Closed-form bounds for octacene in the Hubbard model

The molecule is C₃₄H₂₀, with the SMILES c1ccc2cc3cc4cc5cc6cc7cc8ccccc8cc7cc6cc5cc4cc3cc2c1. Its 34 carbons, numbered in that order, have one π orbital each, and the 41 bonds are 1–2–…–34, 1–34, 4–33, 6–31, 8–29, 10–27, 12–25, 14–23 and 16–21. The Hamiltonian is H = −t Σ hᵢⱼ + U Σ nᵢ↑nᵢ↓, where hᵢⱼ = Σσ (c†ᵢσ cⱼσ + h.c.) hops along a bond. Here t = 1 and U = 8, so energies are in units of t.

We bracket E₀, the lowest energy of this finite lattice model with 34 π electrons, from the bond graph and its spectrum. Working figures are rounded, while bounds come from interval arithmetic.

Bounds are rounded outwards (lower ones down, upper ones up), and working figures to the nearest. Gaps and percentages come from the printed bounds.

The graph is bipartite, with the 17 atoms 1, 3, 5, 7, 9, 11, 13, 15, 17, 19, 21, 23, 25, 27, 29, 31 and 33 on one sublattice and 17 on the other, so by Lieb's theorem the ground state has spin 0. Its adjacency matrix A has no zero eigenvalues, and the eigenvalues are ±x, where y = x² solves y¹⁷ − 41y¹⁶ + 758y¹⁵ − … − 81 = 0. So x = 2.532089, 2.444759, 2.302776, 2.111613, 1.879385, 1.618034, 1.532089, 1.444759, 1.347296, 1.302776, 1.111613, 1.108781, 1, 0.879385, 0.618034, 0.347296 and 0.108781. Dropping the repulsion gives E₀ ≥ −2Σx ≥ −47.379.

At half filling the repulsion equals 4Σ(nᵢ − 1)². Give each atom all of its repulsion and half of each hop. Its d neighbours act as one orbital with hopping √d/2, so that star's lowest energy is 2 − √(4 + d). With 20 of degree 2 and 14 of degree 3, E₀ ≥ −20×0.4495 − 14×0.6458 = −18.0312.

Langer and Mattis's bound splits H − 68 by spin, into two copies of Tσ + 2Σsᵢ(nᵢσ − ½), where Tσ is one spin's hopping and sᵢ = 2nᵢ,−σ − 1 = ±1 is conserved. With s the diagonal matrix of those signs, each is at least −½tr√(A² + 4 − 2(As + sA)). Changing sign on one sublattice reverses only the last term, so by concavity it can be dropped:
E₀ ≥ 68 − tr√(A² + 4) ≈ 68 − 2(3.2267 + 3.1586 + 3.0500 + 2.9084 + 2.7445 + 2.5726 + 2.5194 + 2.4673 + 2.4115 + 2.3869 + 2.2882 + 2.2868 + 2.2361 + 2.1848 + 2.0933 + 2.0299 + 2.0030) = −17.1360, and the certified bound is E₀ ≥ −17.136.

For upper bounds, let the two spins fill the negative levels of −A with opposite staggered potentials ±Δ. At Δ = 3.7, with ω = √(x² + Δ²), each eigenvalue ±x contributes −x²/ω to the hopping energy and Δ/ω to the total staggered moment.

x | eigenvalues | ω | x²/ω | Δ/ω
2.532089 | 2 | 4.483467 | 1.430026 | 0.825254
2.444759 | 2 | 4.434732 | 1.347736 | 0.834323
2.302776 | 2 | 4.358070 | 1.216772 | 0.849000
2.111613 | 2 | 4.260154 | 1.046655 | 0.868513
1.879385 | 2 | 4.149950 | 0.851116 | 0.891577
1.618034 | 2 | 4.038321 | 0.648298 | 0.916222
1.532089 | 2 | 4.004659 | 0.586141 | 0.923924
1.444759 | 2 | 3.972069 | 0.525502 | 0.931504
1.347296 | 2 | 3.937665 | 0.460986 | 0.939643
1.302776 | 2 | 3.922655 | 0.432673 | 0.943239
1.111613 | 2 | 3.863377 | 0.319845 | 0.957711
1.108781 | 2 | 3.862563 | 0.318285 | 0.957913
1.000000 | 2 | 3.832754 | 0.260909 | 0.965363
0.879385 | 2 | 3.803067 | 0.203341 | 0.972899
0.618034 | 2 | 3.751262 | 0.101823 | 0.986335
0.347296 | 2 | 3.716264 | 0.032456 | 0.995624
0.108781 | 2 | 3.701599 | 0.003197 | 0.999568

The hopping energy is −19.571522, and the moment per atom is m = 0.9269772. Each atom's double occupancy is (1 − mᵢ²)/4, and uneven moments only lower the total, so this spin-density wave's repulsion is at most 68(1 − m²) ≈ 9.568502, and E₀ ≤ −10.003. A self-consistent unrestricted determinant reaches −10.016, with |n↑ − n↓| = 0.94 (1, 2, 3, 5, 7, 9, 11, 13, 15, 17, 18, 19, 20, 22, 24, 26, 28, 30, 32, 34) and 0.91 (4, 6, 8, 10, 12, 14, 16, 21, 23, 25, 27, 29, 31, 33) on the atoms in brackets.

A product of singlets puts the six-electron ground state on the hexagons {1, 2, 3, 4, 33, 34}, {6, 7, 8, 29, 30, 31}, {10, 11, 12, 25, 26, 27} and {14, 15, 16, 21, 22, 23} (at most −2.0481 each) and the two-electron one on 17–18 and 19–20 (4 − √20 = −0.4721 each), and leaves one electron on each of atoms 5, 9, 13, 24, 28 and 32. The other 15 bonds average to zero, so E₀ ≤ −9.136.

With the unrestricted determinant, −17.136 ≤ E₀ ≤ −10.016, a gap of 71% of that state's binding energy from separate atoms. The ground state is also a trial state at any other U′, with energy E₀ + (U′ − 8)D, where D = Σ⟨nᵢ↑nᵢ↓⟩. Langer and Mattis's bound is −29.877 at U′ = 3 and −5.947 at U′ = 27, so (−5.947 + 10.016)/19 ≤ D ≤ (−10.016 + 29.877)/5. The mean double occupancy D/34 therefore lies between 0.006 and 0.117.